The order of the low levels of BeH₃⁵⁺ (line with spacings R, 2R/3 and R, R = 1.25 bohr)

Two electrons move in the continuum around fixed nuclei: Be, H(1), H(2) and H(3) lie on a line in that order, with spacings R, 2R/3 and R, where R = 1.25. In atomic units Ĥ = h₁ + h₂ + 1/r₁₂, with h = −∇²/2 − 4/r_Be − 1/r_H(1) − 1/r_H(2) − 1/r_H(3). Energies omit the nuclear repulsion, 1/0.8333 + 1/1.25 + 4/1.25 + 1/2.0833 + 4/2.0833 + 4/3.3333 ≈ 8.800. The point group is C∞v, of whose rotations about the z axis only multiples of 45° are used to sort the states. Levels are numbered 1¹Σ⁺, 2¹Σ⁺, … in each sector. How much of their order can be proved?

Bounds are rounded outwards (lower ones down, upper ones up). Gaps come from the printed numbers.

The states of h below −1.55 are counted by the eigenvalues above 1 of its Birman–Schwinger kernel. Expanding that in 1540 Sturmians, with a bound on the rest, shows that eigenvalue number 19 is at most 0.96, so there are only 18: 8×σ + 4×π + δ. Gaussian orbitals |i⟩ approximate those, and 6×σ + δ + 2×π more allow for correlation. Bounds on their residuals prove h ≥ Σ eᵢ|i⟩⟨i| − 1.55(1 − P), where P projects on all 30. These are the main ones used below, with their radius about the centre of charge, their mean inverse distance from each kind of centre (which shows where they sit) and their e:

orbital | √⟨r²⟩ | ⟨1/r_Be⟩ | ⟨1/r_H(1)⟩ | ⟨1/r_H(2)⟩ | ⟨1/r_H(3)⟩ | e
1σ | 1.03 | 3.99 | 0.81 | 0.48 | 0.30 | −9.591
2σ | 0.991 | 0.88 | 1.64 | 1.13 | 0.50 | −4.651
1π | 1.43 | 1.03 | 0.75 | 0.51 | 0.32 | −3.463
3σ | 1.70 | 0.70 | 0.84 | 1.15 | 0.84 | −3.286
4σ | 2.0 | 1.06 | 0.53 | 0.40 | 0.28 | −3.100
2π | 1.9 | 0.59 | 0.67 | 0.67 | 0.46 | −2.406
5σ | 2.2 | 0.56 | 0.76 | 0.73 | 0.74 | −2.383
6σ | 2.4 | 0.54 | 0.59 | 0.55 | 0.69 | −2.046

Without repulsion a configuration has its bare energy, the sum of its e. A state with an electron outside P is only known to lie above −9.591 − 1.55 = −11.141, a ceiling on every bound from these orbitals. Bazley's projection restores part of the repulsion: by Cauchy–Schwarz, 1/r₁₂ is at least the operator that is (Q r₁₂ Q)⁻¹ on a set Q of configurations and 0 elsewhere, so that replacement lowers every level. Here Q holds all 900 products, and the true Ĥ in the same space gives upper bounds (12 s). Each gap is relative to the level's distance below the one-electron ion at −9.590.

level | leading configuration (uncertified) | its bare energy | lower | upper | gap
1¹Σ⁺ | (1σ)² 98% | −9.591 − 9.591 = −19.182 | −17.053 | −16.831 | 3.1%
1³Σ⁺ | 1σ 2σ 97% | −9.591 − 4.651 = −14.242 | −13.522 | −13.512 | 0.25%
2¹Σ⁺ | 1σ 2σ 94% | −9.591 − 4.651 = −14.242 | −13.462 | −13.436 | 0.68%
2³Σ⁺ | 1σ 3σ 89% | −9.591 − 3.286 = −12.877 | −12.305 | −12.292 | 0.48%
3¹Σ⁺ | 1σ 3σ 84% | −9.591 − 3.286 = −12.877 | −12.250 | −12.220 | 1.1%
1³Π | 1σ 1π 94% | −9.591 − 3.463 = −13.054 | −12.207 | −12.189 | 0.69%
1¹Π | 1σ 1π 90% | −9.591 − 3.463 = −13.054 | −12.145 | −12.113 | 1.3%
3³Σ⁺ | 1σ 4σ 93% | −9.591 − 3.100 = −12.691 | −11.916 | −11.898 | 0.78%
4¹Σ⁺ | 1σ 4σ 88% | −9.591 − 3.100 = −12.691 | −11.831 | −11.781 | 2.3%
2³Π | 1σ 2π 91% | −9.591 − 2.406 = −11.997 | −11.468 | −11.443 | 1.3%
4³Σ⁺ | 1σ 5σ 91% | −9.591 − 2.383 = −11.974 | −11.461 | −11.431 | 1.6%
2¹Π | 1σ 2π 86% | −9.591 − 2.406 = −11.997 | −11.445 | −11.408 | 2.0%
5¹Σ⁺ | 1σ 5σ 85% | −9.591 − 2.383 = −11.974 | −11.437 | −11.396 | 2.3%
5³Σ⁺ | 1σ 6σ 96% | −9.591 − 2.046 = −11.637 | −11.192 | −11.159 | 2.1%

The same calculation puts every other level at −11.153 or above, so exactly 5·1 + 2·2 + 5·3 + 2·6 = 36 states lie lower, counting each level's spin and spatial degeneracy. The proved order is 1¹Σ⁺ < 1³Σ⁺ < 2¹Σ⁺ < 2³Σ⁺ < 3¹Σ⁺ < 1³Π < 1¹Π < 3³Σ⁺ < 4¹Σ⁺ < {2³Π, 4³Σ⁺, 2¹Π, 5¹Σ⁺} < 5³Σ⁺, with chains of overlapping enclosures in braces. Within braces, 2³Π lies below 5¹Σ⁺. Repulsion puts 3¹Σ⁺ below 1¹Π, although 1σ 3σ starts 0.177 above 1σ 1π.

Separate Temple–Lehmann bounds with correlated Gaussians narrow 1¹Σ⁺ to [−16.8452703, −16.8452459], 1³Σ⁺ to [−13.513675, −13.513478], 2¹Σ⁺ to [−13.44039, −13.43986] and 1³Π to [−12.194408, −12.193622].

Where one configuration makes up at least half of both a triplet and a singlet of the same symmetry, the best of these enclosures test Hund's rule. The means are those of the pure configuration in each spin:

configuration | levels | ⟨r₁₂⟩ | ⟨1/r₁₂⟩ | singlet − triplet | lower level
1σ 2σ | 1³Σ⁺, 2¹Σ⁺ | 1.52, 1.48 | 0.770, 0.885 | [0.073088, 0.073815] | triplet
1σ 3σ | 2³Σ⁺, 3¹Σ⁺ | 2.16, 2.13 | 0.626, 0.718 | [0.042, 0.085] | triplet
1σ 1π | 1³Π, 1¹Π | 1.30, 1.23 | 0.929, 1.07 | [0.048622, 0.081408] | triplet
1σ 4σ | 3³Σ⁺, 4¹Σ⁺ | 1.45, 1.41 | 0.824, 1.00 | [0.067, 0.135] | triplet
1σ 2π | 2³Π, 2¹Π | 2.18, 2.16 | 0.564, 0.599 | [−0.002, 0.060] | undecided
1σ 5σ | 4³Σ⁺, 5¹Σ⁺ | 2.49, 2.48 | 0.534, 0.564 | [−0.006, 0.065] | undecided